Is there a gap in a qubit chain with the moves 0011 ↔ 0101 ↔ 1001 and 1101 ↔ 1110?

Each site of an infinite chain has the states |0⟩, |1⟩, and H = Σhᵢ, where hᵢ acts on 4 consecutive sites as P₁ + P₂ + P₃, with orthogonal projectors on
P₁: 2|0011⟩ − 3|0101⟩ + |1001⟩
P₂: 3|1101⟩ − |1110⟩
P₃: the span of |0001⟩, |0100⟩, |1010⟩
Bound Δ, the infimum of the positive spectrum over all finite defects and domain walls between zero-energy states.

All bounds are rounded outwards (lower ones down, upper ones up). The percentage width comes from the printed bounds, as does the percentage after “at least”, which is rounded down.

The moves conserve the count N(1). Up to period 3, the repeating patterns on which no term acts are 0 and 1.

Upper bounds. H maps a finite defect in such patterns only to other shapes and positions of it, and any positive level among these is at least Δ (z is the Bloch phase per step, tried at ±1). A search of hundreds of defects for low levels gave these examples:
- …000 1 000… cannot move. On it H = 2.
- …000 11 000…, …000 101 000… and …000 1001 000… form a closed class, which stays in place. On it 14H = [[18,−6,2], [−6,51,−3], [2,−3,43]]. Here the lowest level is (35 − √329)/14 ≤ 1.205.
- …111 0 111… only hops, in steps of 1. On it 10H = 10 − 3z − 3z⁻¹. At z = 1 this is 2/5.
- …111 000… reaches more than 1000 shapes. Keeping 3, 10, 40, 200, 1000 of them, always adding the narrowest neighbour (widths up to 3, 5, 7, 9, 12), and minimizing ⟨H²⟩/⟨H⟩, which ignores zero modes, gives Δ ≤ 0.0697, 0.068167, 0.068129, 0.068128, 0.068128.

On 5 sites, h₁+h₂ splits the strings on which it acts into connected classes. Those with the lowest nonzero levels are:
00011 00101 01001: [[18,−6,2], [−6,9,−3], [2,−3,15]]/14, characteristic polynomial (x − 1)(14x² − 28x + 9), eigenvalues (14 − √70)/14, 1, (14 + √70)/14
00110 01010 10010: [[4,−6,2], [−6,23,−3], [2,−3,1]]/14, characteristic polynomial x(14x² − 28x + 5), eigenvalues 0, (14 − 3√14)/14, (14 + 3√14)/14
00111 01011 10011 10101 11001: [[4,−6,2,0,0], [−6,9,−3,0,0], [2,−3,5,−6,2], [0,0,−6,23,−3], [0,0,2,−3,1]]/14, characteristic polynomial x²(x − 1)(98x² − 196x + 33), eigenvalues 0 (×2), (14 − √130)/14, 1, (14 + √130)/14
11010 11100: [[19,−3], [−3,1]]/10, characteristic polynomial 10x² − 20x + 1, eigenvalues (10 − 3√10)/10, (10 + 3√10)/10

On 7 sites, h₁+h₂+h₃+h₄ has these lowest classes:
the 26 strings connected to 0000111: eigenvalues 0.0374, 0.0466, 0.200, 0.235, …
the 27 strings connected to 0001111: eigenvalues 0.00112, 0.0496, 0.0506, 0.0566, …
0011000 0101000 1001000: [[4,−6,2], [−6,37,−3], [2,−3,15]]/14, characteristic polynomial 14x³ − 56x² + 51x − 8, eigenvalues 0.198, 1.05, 2.75
the 14 strings connected to 0011111: eigenvalues 0, 0.0511, 0.0519, 0.106, 0.240, …
0110100 0111000 (and 1 more with this spectrum): [[29,−3], [−3,1]]/10, characteristic polynomial 5x² − 15x + 1, eigenvalues (15 − √205)/10, (15 + √205)/10
0110110 0111010 0111100: [[9,−3,0], [−3,20,−3], [0,−3,1]]/10, characteristic polynomial 100x³ − 300x² + 191x − 9, eigenvalues 0.0512, 0.830, 2.12
1011010 1011100: [[19,−3], [−3,1]]/10, characteristic polynomial 10x² − 20x + 1, eigenvalues (10 − 3√10)/10, (10 + 3√10)/10
1101100 1110100 1111000: [[9,−3,0], [−3,30,−3], [0,−3,1]]/10, characteristic polynomial 100x³ − 400x² + 291x − 18, eigenvalues 0.0681, 0.860, 3.07

Lower bounds. Let εₘ be the least nonzero level of m consecutive terms with open ends. Terms more than 3 apart commute, so their products are ≥ 0, and ‖h‖ ≤ 1. Squaring the block and adding its translates, as Knabe did, then gives Δ ≥ (mεₘ − 3²)/(m − 3), which no length below makes positive. More flexibly, a semidefinite program makes Σᵢⱼhᵢhⱼ/(m − |i − j|) − γΣhᵢ/m + Y⊗1 − 1⊗Y ≥ 0 on the block, where Y acts on the excited states of m − 1 terms, within each class of strings that they connect. Over all translates Y cancels and only distant products are missing, so H² ≥ γH and Δ ≥ γ.
m | largest matrix | εₘ ≥ | in the class of | unknowns in Y | γ | seconds
4 | 27 | 0.00111 | 0001111 | 162 | fails (≈ −0.41) | 0.1
5 | 59 | 0.000123 | 00011111 | 901 | 0.068095 | 0.8
6 | 120 | 0.00001 | 000111111 | – | not run | 0.06
7 | 238 | 0.000001 | 0001111111 | – | not run | 0.2

What mattered at m = 5. Each version of that inequality is limited by a worst block state (uncertified), whose products at distance 0, 1, … add up to about the best γ, in units of its energy. With Y = 0 it has 3, 64, 18, 3, 12% of its energy on successive terms, whereas Y forces equal shares.
version | % of its energy in the leading parts of h | products by distance | γ
Y = 0 | P₂: 62, P₃: 29, P₁: 9 | 1.000, −0.455, −0.056, −1.322, 0.002 | none
no products beyond distance 3 | P₂: 67, P₃: 33 | 1.0000, −0.2962, −0.6326, −0.0032 | 0.068044
full | P₂: 67, P₃: 33 | 1.0000, −0.2968, −0.6323, −0.0029, ≈0 | 0.068095

So 0.068095 ≤ Δ ≤ 0.068128, a width of 0.048% of the upper bound. The level ε₇ ≤ 0.000002, with 53, 19, 26, 2, <1, ≈0, ≈0% of its energy on successive terms, lies at least 99% below Δ: the ends put it inside the bulk gap.